Handy–Bessis bounds for a planar rotor in the potential −5 cos φ − cos 3φ − 3 sin 3φ

A planar rotor has H = n² + V in units of its rotational constant, with V = −5 cos φ − cos 3φ − 3 sin 3φ and n = −i d/dφ on functions of period 2π. V has a local minimum of −7.80 at φ ≈ 0.355; a local minimum of −3.08 at φ ≈ −1.49; a local minimum of 0.696 at φ ≈ 2.39; a local maximum of −0.696 at φ ≈ −0.754; a local maximum of 3.08 at φ ≈ 1.65; a local maximum of 7.80 at φ ≈ −2.79. Bound the lowest level, E₀.

Bounds, including derived ones, are rounded outwards (lower ones down, upper ones up). Widths come from the printed numbers.

The lowest state has no node, so cₜ = ∫ψ cos tφ dφ and sₜ = ∫ψ sin tφ dφ are the moments of a positive measure. For a test function h, (H − E)h = R with
  R = −h″ + (−5 cos φ − cos 3φ − 3 sin 3φ − E)h.
At E = E₀, ∫Rψ dφ = 0. Taking h = cos tφ and sin tφ gives
  −0.5cₜ₊₃ − 2.5cₜ₊₁ + [t² − E]cₜ − 2.5cₜ₋₁ − 0.5cₜ₋₃ − 1.5sₜ₊₃ + 1.5sₜ₋₃ = 0
  1.5cₜ₊₃ − 1.5cₜ₋₃ − 0.5sₜ₊₃ − 2.5sₜ₊₁ + [t² − E]sₜ − 2.5sₜ₋₁ − 0.5sₜ₋₃ = 0
With c₀ = 1, in terms of E, c₁, s₁, c₂, s₂ and c₃,
  s₃ = (−E − 5c₁ − c₃)/3
  s₄ = −1.5 + 0.6c₁ − 0.6Ec₁ + 0.2s₁ − 0.2Es₁ − 2.1c₂ − 1.3s₂
  c₄ = −0.5 + 0.2c₁ − 0.2Ec₁ − 0.6s₁ + 0.6Es₁ + 0.3c₂ + 0.9s₂
  s₅ = (5E − 38c₁ − 39s₁ + 72c₂ − 18Ec₂ + 24s₂ − 6Es₂ − 40c₃)/30
  c₅ = −0.5E − 2.2c₁ + 0.9s₁ + 0.8c₂ − 0.2Ec₂ − 2.4s₂ + 0.6Es₂ − c₃

Their Toeplitz matrix must be positive. Where that fails, some h has R > 0, which the integral above forbids at E₀. At E = −5.6,
  h = 54 + 10 cos φ + 20 sin φ + 20 cos 2φ + cos 3φ + 20 sin 3φ
  h″ = −10 cos φ − 20 sin φ − 80 cos 2φ − 9 cos 3φ − 180 sin 3φ
  R = 246.9 − 264 cos φ + 102 sin φ + 129.5 cos 2φ − 105 sin 2φ − 89.4 cos 3φ + 130 sin 3φ + 22.5 cos 4φ − 75 sin 4φ − 10 cos 5φ − 30 sin 5φ + 29.5 cos 6φ − 11.5 sin 6φ
R is positive, with minimum 8.4 at φ ≈ 0.301. As h > 0 too, the local energy E + R/h exceeds E, and E₀ > −5.6 (Barta).
At E = −1.7,
  h = −3 − 20 cos φ + 3 sin φ − 12 cos 2φ − 5 sin 2φ − cos 3φ − 4 sin 3φ
  h″ = 20 cos φ − 3 sin φ + 48 cos 2φ + 20 sin 2φ + 9 cos 3φ + 36 sin 3φ
  R = 51.4 + 4.5 cos φ + 36.1 sin φ − 10.4 cos 2φ + 5.5 sin 2φ + 22.3 cos 3φ − 21.3 sin 3φ + 17 cos 4φ + 38.5 sin 4φ − 1.5 cos 5φ + 20.5 sin 5φ − 5.5 cos 6φ + 3.5 sin 6φ
R is positive, with minimum 0.38 at φ ≈ 0.956. Here h changes sign at φ ≈ −1.34 and 1.19. Kept only where h < 0, so that hR < 0, the test function is a trial state of energy below E, so E₀ < −1.7.
The table has the best bounds found as more moments are used, each with an exactly checked h. Diagonalization guides the search for E. The interval's width is relative to the first excitation energy, E₁ − E₀ ≈ 3.87.

moments up to | matrix size | E₀ | width | seconds
harmonic 4 | 5 | [−7.4, 0.2] | 2.0 | 0.03
harmonic 6 | 7 | [−5.3, −1.9] | 0.88 | 0.03
harmonic 8 | 9 | [−4.57, −4.11] | 0.12 | 0.06
harmonic 10 | 11 | [−4.380, −4.327] | 0.014 | 0.1
harmonic 12 | 13 | [−4.3562, −4.3518] | 0.0011 | 0.1
harmonic 14 | 15 | [−4.35419, −4.35391] | 7.2×10⁻⁵ | 0.2
harmonic 16 | 17 | [−4.354059, −4.354045] | 3.6×10⁻⁶ | 0.3
harmonic 20 | 21 | [−4.35405200, −4.35405197] | 7.8×10⁻⁹ | 0.4

Let E* be the lowest level for V = −5 cos φ − cos 3φ − 1.5 sin 3φ. With test functions h,
  R = −h″ + (−5 cos φ − cos 3φ − 1.5 sin 3φ − E)h
  −0.5cₜ₊₃ − 2.5cₜ₊₁ + [t² − E]cₜ − 2.5cₜ₋₁ − 0.5cₜ₋₃ − 0.75sₜ₊₃ + 0.75sₜ₋₃ = 0
  0.75cₜ₊₃ − 0.75cₜ₋₃ − 0.5sₜ₊₃ − 2.5sₜ₊₁ + [t² − E]sₜ − 2.5sₜ₋₁ − 0.5sₜ₋₃ = 0
  s₃ = (−2E − 10c₁ − 2c₃)/3
  s₄ = (−30 + 12c₁ − 12Ec₁ + 8s₁ − 8Es₁ − 42c₂ − 25s₂)/13
  c₄ = (−20 + 8c₁ − 8Ec₁ − 12s₁ + 12Es₁ − 15c₂ + 18s₂)/13
At E = −4.8,
  h = 43.3 + 10 cos φ + 16 sin φ + 20 cos 2φ + cos 3φ + 10 sin 3φ
  h″ = −10 cos φ − 16 sin φ − 80 cos 2φ − 9 cos 3φ − 90 sin 3φ
  R = 174.84 − 218.5 cos φ + 77.8 sin φ + 131.5 cos 2φ − 64.5 sin 2φ − 79.5 cos 3φ + 73.05 sin 3φ + 4.5 cos 4φ − 40.5 sin 4φ − 10 cos 5φ − 15 sin 5φ + 7 cos 6φ − 5.75 sin 6φ
R is positive, with minimum 0.28 at φ ≈ 0.160. Also h > 0, so E* > −4.8.
At E = −2.4,
  h = −2 − 13 cos φ − 5 cos 2φ − cos 3φ − 2 sin 3φ
  h″ = 13 cos φ + 20 cos 2φ + 9 cos 3φ + 18 sin 3φ
  R = 29.7 − 19.2 cos φ + 3.75 sin φ + 9.5 cos 2φ + 14.75 sin 2φ + 3.1 cos 3φ − 19.8 sin 3φ + 9 cos 4φ + 14.75 sin 4φ + 2.5 cos 5φ + 3.75 sin 5φ − cos 6φ + 1.75 sin 6φ
R is positive, with minimum 0.62 at φ ≈ 0.868. Here h changes sign at φ ≈ −1.47 and 1.26, so E* < −2.4.
Moments up to harmonic 20 put E* in [−3.91520526, −3.91520525], and E* − E₀ in [0.43884671, 0.43884675].